Coupled CH₃ and CD₃ tops in 3-pentanone

In 3-pentanone (SMILES CCC(=O)CC), with the dihedrals O–C–C–C near 0° and O–C–C–C near 0°, top 1 is a CH₃ on C and top 2 a CD₃ on C. Let φᵢ be top i's angle from the potential's minimum, right-handed about the bond that points out to it. With pᵢ = −i∂/∂φᵢ, yᵢ = 1 − cos 3φᵢ and sᵢ = sin 3φᵢ, the model on the torus is, in cm⁻¹,

H = 5.52p₁² + 2.88p₂² − 0.4p₁p₂ + 421y₁ + 421y₂ + 3y₁y₂ − 22s₁s₂.

The potential was fitted to MP2/def2-TZVP energies of relaxed structures (rms error 6 cm⁻¹), and the kinetic terms come from the moments of inertia; the rounded numbers define H. Each pᵢ is conserved modulo 3. Let E(σ₁,σ₂) be the lowest level with pᵢ ≡ σᵢ, and bound E(0,0), E(1,0), E(0,1), E(1,1) and E(1,−1) well enough to order them. All claims are about this model, not about experiment.

Bounds, including derived ones and the separated tops' levels, are rounded outwards (lower ones down, upper ones up), unless marked ≈. The percentage comes from the printed numbers.

First separate the tops, using −0.4p₁p₂ ≥ −0.2(p₁² + p₂²), 3y₁y₂ ≥ 0 and −22s₁s₂ ≥ −11(s₁² + s₂²). Then H ≥ h₁ + h₂, with h₁ = 5.32p₁² + 421y₁ − 11s₁² and h₂ = 2.68p₂² + 421y₂ − 11s₂². Plane waves with a bounded tail give their two lowest levels from below: h₁ has 95.101 and 279.554 for σ = 0, and 95.101 and 279.548 for σ = ±1; h₂ has 68.062 and 201.415 for σ = 0, and 68.062 and 201.415 for σ = ±1. The sum of the two tops' lowest levels bounds a sector's lowest level. The smaller sum with one top excited, β, bounds its next level.

In every sector the separable bound is 163.163, and β = 296.516.

Against the upper bound E(0,0) ≤ 171.292475 found below, this is 8.13 too low (4.7% of E(0,0), in 400 ms), whereas the product state closest to the last Ritz vector below gives E(0,0) ≤ 171.29296, 0.00049 higher. Switching on one coupling at a time (uncertified), −0.4p₁p₂ moves the level by −0.051 and leaves a slack of 4.2; 3y₁y₂ moves the level by 0.032 and leaves a slack of 0.033; −22s₁s₂ moves the level by −0.045 and leaves a slack of 3.9.

In waves with pᵢ = σᵢ + 3kᵢ, the diagonal is the kinetic energy plus 845, and the elements for a step in (p₁, p₂) are −212 for ±(3, 0), −212 for ±(0, 3), 6.25 for ±(3, 3) and −4.75 for ±(3, −3). Keep |kᵢ| ≤ M. The Ritz vector's mean and variance, evaluated exactly, go into Temple's inequality with β. In the table it first beats the separable bound at M = 4, where it is 171.3956 − 97.893/(296.516 − 171.3956) ≈ 170.613 for E(0,0). Differences between sectors are taken before the levels' bounds are rounded.

M | E(0,0) | E(1,0) − E(0,0) | E(0,1) − E(0,0) | E(1,1) − E(1,−1) | time
1 | [−2881, 284] | [−4550, 3169] | [−3880, 3167] | [−5972, 6419] | –
2 | [108, 189] | [−84, 82] | [−82, 82] | [−89, 89] | 20 ms
3 | [163.1, 173.1] | [−11, 11] | [−11, 11] | [−13, 13] | 30 ms
4 | [170.61, 171.40] | [−0.9, 0.8] | [−1.0, 0.9] | [−1.2, 1.2] | 50 ms
5 | [171.259, 171.297] | [−0.039, 0.037] | [−0.055, 0.040] | [−0.06, 0.06] | 60 ms
6 | [171.2915, 171.2926] | [−0.0010, 0.0012] | [−0.0019, 0.0012] | [−0.0020, 0.0020] | 90 ms
7 | [171.292457, 171.292476] | [0.000112, 0.000150] | [−3.7×10⁻⁵, 2.0×10⁻⁵] | [−3.9×10⁻⁵, 3.9×10⁻⁵] | 100 ms
8 | [171.292474, 171.292475] | [0.00013092, 0.00013133] | [−2.8×10⁻⁷, 4.2×10⁻⁷] | [−5.0×10⁻⁷, 5.0×10⁻⁷] | 300 ms
9 | [171.292474, 171.292475] | [0.00013112, 0.00013113] | [1.957×10⁻⁷, 2.015×10⁻⁷] | [−4.2×10⁻⁹, 4.2×10⁻⁹] | 200 ms
10 | [171.292474, 171.292475] | [0.00013112, 0.00013113] | [1.9979×10⁻⁷, 1.9983×10⁻⁷] | [−2.5×10⁻¹¹, 2.4×10⁻¹¹] | 300 ms
11 | [171.292474, 171.292475] | [0.00013112, 0.00013113] | [1.9981×10⁻⁷, 1.9982×10⁻⁷] | [−5.9×10⁻¹³, −3.8×10⁻¹³] | 500 ms
12 | [171.292474, 171.292475] | [0.00013112, 0.00013113] | [1.9981×10⁻⁷, 1.9982×10⁻⁷] | [−4.8876×10⁻¹³, −4.8817×10⁻¹³] | 600 ms
13 | [171.292474, 171.292475] | [0.00013112, 0.00013113] | [1.9981×10⁻⁷, 1.9982×10⁻⁷] | [−4.8847×10⁻¹³, −4.8846×10⁻¹³] | 700 ms

The sign of E(1,0) − E(0,0) is fixed at M = 7, the sign of E(0,1) − E(0,0) is fixed at M = 9 and the sign of E(1,1) − E(1,−1) is fixed at M = 11. The last row's bounds also put E(1,0) − E(0,1) in [0.00013092, 0.00013093] and E(1,1) − E(1,0) in [1.9981×10⁻⁷, 1.9982×10⁻⁷], so the order in 3-pentanone is E(0,0) < E(0,1) < E(1,0) < E(1,1) < E(1,−1). The splitting E(1,0) − E(0,0) is 3.9308 to 3.9312 MHz. For independent tops the splittings would add; here the mean of E(1,±1) departs from that by an amount in [−1.36×10⁻¹³, −1.35×10⁻¹³]. Alone, and uncertified, −0.4p₁p₂ would make E(1,1) − E(1,−1) equal to −5.2×10⁻¹³, and −22s₁s₂ to 2.7×10⁻¹⁶.

Gaps and ratios use the printed bounds unless stated. Intermediate decimals and uncertified values are each rounded from full precision. The conclusions use the row M = 13.